Quantum Max Cut on a graph with 8 vertices and 14 edges

On 8 qubits, hᵢⱼ = (1 − SWAPᵢⱼ)/2 projects on a singlet. Bound the top eigenvalue λ of Σ hᵢⱼ over the 14 edges 1–2, 1–4, 1–7, 2–3, 2–4, 3–4, 3–7, 4–5, 4–8, 5–6, 5–7, 6–7, 6–8, 7–8.

Bounds are rounded outwards (lower ones down, upper ones up). Percentages come from the printed bounds, and the share of λ that the matching achieves is rounded down.

Any state's score bounds λ from below. A maximum cut, {1,3,5,8} | {2,4,6,7}, misses 2–4, 6–7, and scores 12/2 as a product state. Singlets on the matching 1–7, 2–3, 4–8, 5–6 leave 1/4 on the other edges, and score 4 + 10/4 = 6.5.

From above, a star of d edges has Σh ≤ (d+1)/2, so the positive parts of 2⟨h⟩ − 1 form a fractional matching. Its dual, yᵢ + yⱼ ≥ 1 with y = 1/2 on every vertex, gives λ ≤ (14 + 4)/2 = 9.

Squares of Hermitian operators are nonnegative, and expand by h² = h and {hᵢⱼ, hᵢₖ} = (hᵢⱼ + hᵢₖ − hⱼₖ)/2. Images are under the 8 symmetries generated by (5 8), (1 3) and (1 5)(2 6)(3 8)(4 7).
  (8 − 5h₁₂ − 3h₁₄ − 4h₁₇)² = 64 − 37.5h₁₂ − 25.5h₁₄ − 32h₁₇ − 7.5h₂₄ − 10h₂₇ − 6h₄₇, weight 4, 4 images
  (8 − 2(h₁₄ + h₃₄) − h₂₄ − 4(h₄₅ + h₄₈))² = 64 − 17(h₁₄ + h₃₄) − 9h₂₄ − 30(h₄₅ + h₄₈) − (h₁₂ + h₂₃) − 2(h₁₃ + h₂₅ + h₂₈) − 4(h₁₅ + h₁₈ + h₃₅ + h₃₈) − 8h₅₈, weight 3, 2 images
  (3 − 2(h₁₂ + h₁₄ + h₂₄))² = 9 − 6(h₁₂ + h₁₄ + h₂₄), weight 11, 4 images
The weighted sum is ≥ 0, with constant 4×4×64 + 2×3×64 + 4×11×9 = 1804. Dropping non-edges, each coefficient of −h should reach 219:
  1–2, 2–3, 5–6, 6–8: 4×37.5 + 3×1 + 11×6 = 219
  1–4, 3–4, 5–7, 7–8: 4×25.5 + 3×17 + 11×6 = 219
  1–7, 3–7, 4–5, 4–8: 4×32 + 3×30 = 218, short by 1 each
  2–4, 6–7: 2×4×7.5 + 3×9 + 2×11×6 = 219
Since h ≤ 1, λ ≤ (1804 + 4)/219 < 8.2558.

Diagonalization certifies 7.90017 ≤ λ ≤ 7.90018. Measured from the lower end, the stars are 14% off and these squares 4.5%. At level k of a hierarchy, a semidefinite program finds the best sum of squares of degree-k polynomials in Paulis or swaps:
  Pauli level 1 (10 moments): λ ≤ 11.0001, 39% off
  swap level 1 (59 moments): λ ≤ 7.9035, 0.042% off
  Pauli level 2 (59 moments): λ ≤ 7.90042, 0.0032% off
  swap level 1 plus products of two edges (117 moments, 0.1 s): λ ≤ 7.90018, <0.001% off

Total spin 4 scores 0. For each lower total spin S, the top eigenvalue, and its bound from swap level 1 with ⟨hS²⟩ = S(S+1)⟨h⟩ imposed:
  S = 3, irrep [7,1], dimension 8 − 1 = 7: 3.5; bound 3.501
  S = 2, irrep [6,2], dimension 28 − 8 = 20: 6.078; bound 6.100
  S = 1, irrep [5,3], dimension 56 − 28 = 28: x/2 ≈ 7.118, where x² − 24x + 139 = 0; bound 7.277
  S = 0, irrep [4,4], dimension 70 − 56 = 14: x/2 ≈ 7.900, where x⁴ − 41x³ + 594x² − 3552x + 7232 = 0; bound 7.901
Only S = 0 has a bound reaching λ.

By the printed squares alone, the matching achieves 6.5/8.2558 ≥ 78.7% of λ.